Stability against breakup of ⁹Be p̄ K⁻ μ⁻

Four point charges move in continuous three-dimensional space, with H = Σ pᵢ²/2mᵢ + Σᵢ<ⱼ qᵢqⱼ/rᵢⱼ and ħ = 1. Particles 1 to 4 are ⁹Be, p̄, K⁻, μ⁻, with charges +4, −1, −1, −1 and masses 79.43, 8.88, 4.672, 1 in muon masses, so that energies are in muonic hartree. Only Coulomb forces act, and nothing decays. E is the bottom of the spectrum, at zero total momentum. Labels such as 12 name groups of particles. Is there a bound state, and by how much?

All bounds are rounded outwards (lower ones down, upper ones up). Percentages come from the printed numbers and, except the first trial function's, are rounded down.

By the HVZ theorem the continuum starts at the lowest breakup into two fragments. A trial energy proves binding only against lower bounds on those. A fragment with no attraction counts as 0, and a pair with attraction −g/r and ν = 1/mᵢ + 1/mⱼ has −g²/(2ν). Triples are bounded below by a verified local energy (Barta) or by their pairs. Upper bounds come from Gaussians or from their own breakups. Rounded outwards:
12 (⁹Be p̄): g = 4, ν = 1/79.43 + 1/8.88, energy [−63.897, −63.896]
13 (⁹Be K⁻): g = 4, ν = 1/79.43 + 1/4.672, energy [−35.300, −35.299]
14 (⁹Be μ⁻): g = 4, ν = 1/79.43 + 1, energy [−7.901, −7.900]
123 (⁹Be p̄ K⁻): [−86.351, −86.180], at least 34% below its pair 12
124 (⁹Be p̄ μ⁻): [−68.505, −68.387], at least 7.0% below its pair 12
134 (⁹Be K⁻ μ⁻): [−39.945, −39.875], at least 12% below its pair 13

The breakups are:
fragments | their charges | energy
123 + 4 | +2, −1 | [−86.351, −86.180]
124 + 3 | +2, −1 | [−68.505, −68.387]
12 + 34 | +3, −2 | [−63.897, −63.896]
134 + 2 | +2, −1 | [−39.945, −39.875]
13 + 24 | +3, −2 | [−35.300, −35.299]
14 + 23 | +3, −2 | [−7.901, −7.900]
234 + 1 | −3, +4 | 0
The lowest is 123 + 4. If the lowest breakup has oppositely charged fragments, their 1/r tail binds them. Here every breakup is of that type. So the system is bound whatever a trial function gives.

A first trial function is exp(−Σ aᵢⱼrᵢⱼ²), with a₁₂ = 280, a₁₃ = 58, a₁₄ = 1.1 and the rest zero. Its kinetic energy is (3/2)Σaν ≈ (3/2)(280 × 0.1252 + 58 × 0.2266 + 1.1 × 1.013) ≈ 74.0. Each ⟨1/r⟩ is √(8/(πΩ)), where Ω is the pair's resistance in a network of conductances aᵢⱼ: Ω₁₂ = 0.003571, Ω₁₃ = 0.01724, Ω₁₄ = 0.9091, Ω₂₃ = 0.02081, Ω₂₄ = 0.9127, Ω₃₄ = 0.9263. The potential energy is −4 × 26.70 − 4 × 12.15 − 4 × 1.674 + 11.06 + 1.670 + 1.658 ≈ −147.7. The total, about −73.7, is 15% short of −86.351.

Sums of such Gaussians, with every aᵢⱼ locally optimized as a random search adds terms, under a growing cap on their widths, give in ball arithmetic the upper bounds U. Margins are relative, and rounded down.
Gaussians | U | margin below −86.351 | below −86.180 (no proof) | seconds
1 | −73.7 | −14.7% | −14.5% | 0.02
3 | −84.8 | −1.80% | −1.61% | 0.07
8 | −87.5 | 1.33% | 1.53% | 0.2
20 | −88.098 | 2.02% | 2.22% | 0.9
60 | −88.232 | 2.17% | 2.38% | 2.6
200 | −88.240 | 2.18% | 2.39% | 12

U first passes −86.351 with eight Gaussians. The system is bound, by at least 1.88. A separate splitting of H into triples gives E ≥ −88.80, so the binding energy is at most 2.62.

In the last trial state (⟨1/r⟩ is rounded so as to raise the energy, and ⟨r⟩ is uncertified):
pairs | qᵢqⱼ | ⟨1/r⟩ | ⟨r⟩ | ⟨r⟩ of the pair alone
12 | −4 | 31.070 | 0.0487 | 0.0470
13 | −4 | 14.977 | 0.102 | 0.0850
14 | −4 | 2.0878 | 0.729 | 0.380
23 | +1 | 11.989 | 0.116 | –
24 | +1 | 2.0666 | 0.731 | –
34 | +1 | 2.0057 | 0.739 | –